The ³D terms of g¹² with Coulomb repulsion on a sphere: a test of Hund's first rule by pair counting

Twelve electrons occupy the 18 states of one l = 4 shell, without spin–orbit coupling. With n_λ the number of pairs of orbital angular momentum λ,
H = 100 n₀ + 17 n₁ + 20 n₂ − 7 n₃ − n₄ − 17 n₅ − 6 n₆ − 18 n₇ + 20 n₈,
scaled and rounded from Coulomb repulsion on a sphere's surface, less its monopole part. Bound E, the lowest of the 13 ³D terms, and compare it with the term that Hund's rules pick.

Bounds are rounded outwards (lower ones down, upper ones up), and the distance to Hund's term up. Gaps and percentages come from the printed numbers.

Hund's term ⁷M occurs once and contains the determinant with m = 4, …, −4 up and m = 4, 3, 2 down. That has n₀ = 1/3, n₁ = 4, n₂ = 5/3, n₃ = 28/3, n₄ = 3, n₅ = 599/39, n₆ = 13/3, n₇ = 290/13 and n₈ = 17/3, so E(⁷M) ≈ −508.97.

Minimizing ⟨H⟩ over mean n_λ ≥ 0, under conditions that every state obeys, bounds E from below. Of the 66 pairs, spin 1 makes Y = n₁ + n₃ + n₅ + n₇ = S(S + 1)/2 + 3·12·10/8 = 46 triplets. L = 2 fixes X = 2 n₁ + 6 n₂ + 12 n₃ + 20 n₄ + 30 n₅ + 42 n₆ + 56 n₇ + 72 n₈ at 6 + 12·10·20 = 2406. So E ≥ −909.2, at n₅ = 505/13, n₆ = 20 and n₇ = 93/13. The squares of the charge and spin multipoles of rank k ≤ 8 can't be negative: G_k = 12 + 2 Σ R_k n_λ ≥ 0 and G′_k = 36 + 2 (Σ_(λ odd) − 3 Σ_(λ even)) R_k n_λ ≥ 0, with the 6j symbol R_k = 9(−1)^λ{4 4 λ; 4 4 k}. The six holes form pairs too. In a channel of w = 2λ + 1 (singlet) or 3(2λ + 1) (triplet) states, reordering the operators counts h_λ = n_λ + w(1 − 2·12/18) ≥ 0 of them, so n₀ ≥ 1/3, n₁ ≥ 3, n₂ ≥ 5/3, n₃ ≥ 7, n₄ ≥ 3, n₅ ≥ 11, n₆ ≥ 13/3, n₇ ≥ 15 and n₈ ≥ 17/3. With v particles unpaired (the seniority), the quasi-spin Casimir gives n₀ = (12 − v)(8 − v)/36. The levels divide into 3 with v = 4 and 10 with v = 6, so n₀ ≤ 8/9.

Each step imposes the violated condition that raises the bound most. Only the closest runners-up are named, and bounds come from the unrounded minima.
1. G₂ = 12 + (1540 n₀ + 1309 n₁ + 883 n₂ + 334 n₃ − 230 n₄ − 665 n₅ − 791 n₆ − 392 n₇ + 784 n₈)/770 is −45.7 there. Imposing G₂ ≥ 0 gives E ≥ −633.1, at n₃ ≈ 15.47, n₄ ≈ 17.87, n₇ ≈ 30.53 and n₈ ≈ 2.13. In its place, n₈ ≥ 17/3 would give −755.3, G′₆ (which was −23) would give −804.9 and n₁ ≥ 3 would give −810.4.
2. G₄ = 12 + (2002 n₀ + 1001 n₁ − 299 n₂ − 949 n₃ − 467 n₄ + 581 n₅ + 721 n₆ − 784 n₇ + 196 n₈)/1001 is −34.5 there. Imposing G₄ ≥ 0 gives E ≥ −507.4, at n₁ ≈ 7.09, n₃ ≈ 14.97, n₆ ≈ 18.94, n₇ ≈ 23.93 and n₈ ≈ 1.06. In its place, n₅ ≥ 11 would give −553.4, n₈ ≥ 17/3 would give −564.8 and G′₇ (which was −22) would give −577.9.
3. Imposing n₀ ≥ 1/3 gives E ≥ −486.9, at n₀ = 1/3, n₁ = 381/56, n₃ = 164/11, n₆ ≈ 18.75, n₇ ≈ 24.29 and n₈ ≈ 0.913. In its place, n₅ ≥ 11 would give −494.4.
4. Imposing n₅ ≥ 11 gives E ≥ −473.8, at n₀ = 1/3, n₁ = 27/40, n₃ ≈ 20.11, n₅ = 11, n₆ = 101/8, n₇ ≈ 14.22 and n₈ = 169/24. In its place, n₈ ≥ 17/3 would give −476.7.
5. Imposing n₂ ≥ 5/3 gives E ≥ −471.2, at n₀ = 1/3, n₁ ≈ 1.09, n₂ = 5/3, n₃ ≈ 17.54, n₅ = 11, n₆ ≈ 11.99, n₇ ≈ 16.38 and n₈ ≈ 6.01. In its place, n₁ ≥ 3 would give −472.7.
6. Imposing n₁ ≥ 3 gives E ≥ −470.3, at n₀ = 1/3, n₁ = 3, n₂ = 5/3, n₃ ≈ 12.36, n₄ ≈ 4.10, n₅ = 11, n₆ ≈ 9.03, n₇ ≈ 19.64 and n₈ ≈ 4.87. In its place, G′₄ (which was −16) would give −470.3.
7. Imposing n₈ ≥ 17/3 gives E ≥ −465.2, at n₀ = 1/3, n₁ = 3, n₂ = 5/3, n₃ ≈ 8.703, n₄ ≈ 8.321, n₅ ≈ 14.539, n₆ ≈ 4.013, n₇ ≈ 19.758 and n₈ = 17/3.
8. Imposing n₆ ≥ 13/3 gives E ≥ −464.5, at n₀ = 1/3, n₁ = 3, n₂ = 5/3, n₃ = 107/12, n₄ = 8, n₅ ≈ 14.45, n₆ = 13/3, n₇ ≈ 19.63 and n₈ = 17/3. In its place, G₅ (which was −0.096) would give −465.1.
Now all 25 hold. The linear program's multipliers give a certificate, in which no term after the first is negative in this sector. Using Σ n_λ = 66,
H = −72457/156 + (4235/702) G₂ + (3304/39) h₀ + (413/39) h₂ + (197/13) h₁ + (58/3) h₈ + (80/39) h₆ − (148/13) (Y − 46) − (113/936) (X − 2406) ≥ −72457/156.

The best ³D vector in 308 determinants, with n_λ ≈ 0.35, 4.03, 2.00, 9.69, 4.30, 13.71, 7.64, 18.57, 5.72, gives E ≤ −427.5. Its excess of 37.0 over −464.5 comes from the certificate's terms (multiplier times value in the unrounded state), led by (197/13)·1.03 for h₁ (42%), (4235/702)·1.44 for G₂ (23%), (80/39)·3.31 for h₆ (18%), (413/39)·0.332 for h₂ (10%) and (3304/39)·0.0171 for h₀ (4%). The linear program (5 ms) leaves a gap of 45% of 81.5, that vector's distance to ⁷M. For O cubic in the fermion operators, O†O + OO† ≥ 0 has no three-body part. These T1 and T2 conditions (0.1 s) raise the bound to −443.7 (gap 20%).
So 65.2 ≤ E − E(⁷M) ≤ 81.5, with the lower bound from the run with T1 and T2, whose own certificate isn't printed. The ³D terms obey Hund's first rule, as is proved from step 2 on.

Lower and upper bounds on the lowest term of each of these types, measured from ⁷M:
term | how many | linear program | + T1, T2 | at most
³S | 1 | 45.1 | 67.6 | 115.2
³P | 13 | 44.9 | 66.6 | 80.7
³D | 13 | 44.4 | 65.2 | 81.5
³F | 23 | 43.7 | 63.7 | 80.9
³G | 21 | 43.3 | 62.3 | 82.6
³H | 28 | 43.0 | 61.1 | 77.9
³I | 23 | 42.6 | 59.8 | 83.8
³K | 26 | 42.2 | 58.6 | 80.5
³L | 20 | 41.7 | 58.2 | 81.0